Certifying the spin gap of a C₁₄H₁₂ hydrocarbon with two hexagons in the Hubbard model

The molecule is C₁₄H₁₂, with the SMILES C=Cc1ccc(C=C)c2ccccc12. Its 14 carbons, numbered in that order, have one π orbital each, and the 15 bonds are 1–2–…–8, 9–10–11–12–13–14, 3–14, 6–9 and 9–14. The Hamiltonian is H = −t Σ hᵢⱼ + U Σ nᵢ↑nᵢ↓, where hᵢⱼ = Σσ (c†ᵢσ cⱼσ + h.c.) hops along a bond. Here t = 1 and U = 1, so energies are in units of t.

For 14 π electrons in this finite lattice model, E(M) is the lowest energy with Sᶻ = M, that is, with total spin at least M. Is the ground state a singlet, and by what margin?

Bounds are rounded outwards (lower ones down, upper ones up). Gaps and percentages come from the rounded numbers.

The Hückel levels are ±2.4142, ±1.7321 (twice), ±1 (three times) and ±0.4142, so 14 free electrons close a shell below a gap of 0.8284. Atom by atom, the frontier orbitals are (0.43, 0.18, −0.35, −0.25, 0.25, 0.35, −0.18, −0.43, 0.07, −0.25, −0.18, 0.18, 0.25, −0.07) at −0.4142 and (0.43, −0.18, −0.35, 0.25, 0.25, −0.35, −0.18, 0.43, 0.07, 0.25, −0.18, −0.18, 0.25, 0.07) at 0.4142. Atoms 1, 3, 5, 7, 9, 11 and 13 form one sublattice, against seven in the other, so Lieb's theorem gives S = 0, but not the size of the gap.

Free electrons have −18.59 at M = 0 and −17.76 at M = 1. With the interaction, matrix-product states of bond dimension 200 give E(0) ≤ −15.332 and E(1) ≤ −14.601.

The trial states suggest Δ = E(1) − E(0) ≈ 0.731, but a positive lower bound on Δ needs a lower bound on E(1) above −15.332. We minimize ⟨H⟩ over moments for which ⟨A†B⟩ is a positive semidefinite matrix, and verify the dual solution in interval arithmetic. The sector enters as ⟨A†Z⟩ = 0 for Z = Σnᵢ − 14 and, for M = 1, the total Sᶻ − 1. Moments are averaged over particle–hole conjugation and the twofold symmetry of H. Rung 0 draws A and B from 1, cᵢσ, nᵢ, nᵢ↑nᵢ↓, cᵢ↑cᵢ↓ and the spins Sᵢ, and each later rung adds a family, all together with adjoints, spin-rotated images and i ↔ j.

rung | added | moments | seconds | E(0) ≥ | E(1) ≥ | Δ ≥ | Δ ≤
0 | – | 231 and 399 | 0.3 | −18.586 | −17.757 | −2.425 | 3.985
1 | nᵢ↓cᵢ↑ on the 14 atoms | 301 and 539 | 0.4 | −15.507 | −14.861 | 0.471 | 0.906
2 | Sᶻᵢcⱼ↑ + S⁻ᵢcⱼ↓ on the 15 bonds | 582 and 1125 | 1.7 | −15.418 | −14.731 | 0.601 | 0.817
3 | Sᶻᵢcₖ↑ + S⁻ᵢcₖ↓ on the 20 pairs i, k two bonds apart | 1268 and 2539 | 14 | −15.388 | −14.706 | 0.626 | 0.787
4 | nᵢcⱼ↑ on the 15 bonds | 1923 and 3919 | 50 | −15.382 | −14.682 | 0.650 | 0.781

Rung 1 is the first to prove Δ > 0, and the last bracket is 18% as wide as the expected gap. So the ground state is a singlet, and these bounds put every other spin at least 0.650 higher. The differences of each rung's two lower bounds, 0.646, 0.687, 0.682 and 0.700 from rung 1 on, are only estimates. At rung 2, a rotation-invariant mixture with only ⟨S²⟩ ≥ 2 has 582 moments and gives E(1) ≥ −15.418, a loss of 0.687.

Some uncertified moments at rung 4, beside the symmetry-averaged trial states', are:

moment | M = 0, optimum | M = 0, trial | M = 1, optimum | M = 1, trial
⟨Sᶻ₁⟩ | 0.000 | 0.000 | 0.206 | 0.215
⟨Sᶻ₂⟩ | 0.000 | 0.000 | 0.013 | 0.004
⟨Sᶻ₃⟩ | 0.000 | 0.000 | 0.126 | 0.138
⟨Sᶻ₄⟩ | 0.000 | 0.000 | 0.059 | 0.057
⟨Sᶻ₉⟩ | 0.000 | 0.000 | 0.003 | −0.002
⟨Sᶻ₁₀⟩ | 0.000 | 0.000 | 0.062 | 0.061
⟨Sᶻ₁₁⟩ | 0.000 | 0.000 | 0.030 | 0.026
⟨h₁₂⟩ | 1.735 | 1.753 | 1.417 | 1.427
⟨h₂₃⟩ | 0.861 | 0.841 | 1.124 | 1.135
⟨h₃₄⟩ | 1.263 | 1.272 | 0.930 | 0.885
⟨h₃,₁₄⟩ | 0.989 | 0.994 | 0.874 | 0.867
⟨h₄₅⟩ | 1.271 | 1.264 | 1.495 | 1.543
⟨h₉,₁₀⟩ | 1.129 | 1.126 | 1.197 | 1.219
⟨h₉,₁₄⟩ | 1.053 | 1.048 | 1.073 | 1.061
⟨h₁₀,₁₁⟩ | 1.405 | 1.418 | 1.245 | 1.249

For other values of U the first rungs give these lower bounds on Δ.

U | E(0) ≤ | E(1) ≤ | difference | rung 1 | rung 2 | rung 3
2 | −12.588 | −11.937 | 0.651 | −0.072 | 0.296 | 0.360
4 | −8.616 | −8.187 | 0.429 | −0.883 | −0.237 | −0.049
8 | −4.861 | −4.660 | 0.201 | −1.158 | −0.503 | −0.198
16 | −2.523 | −2.425 | 0.098 | −0.793 | −0.351 | −0.101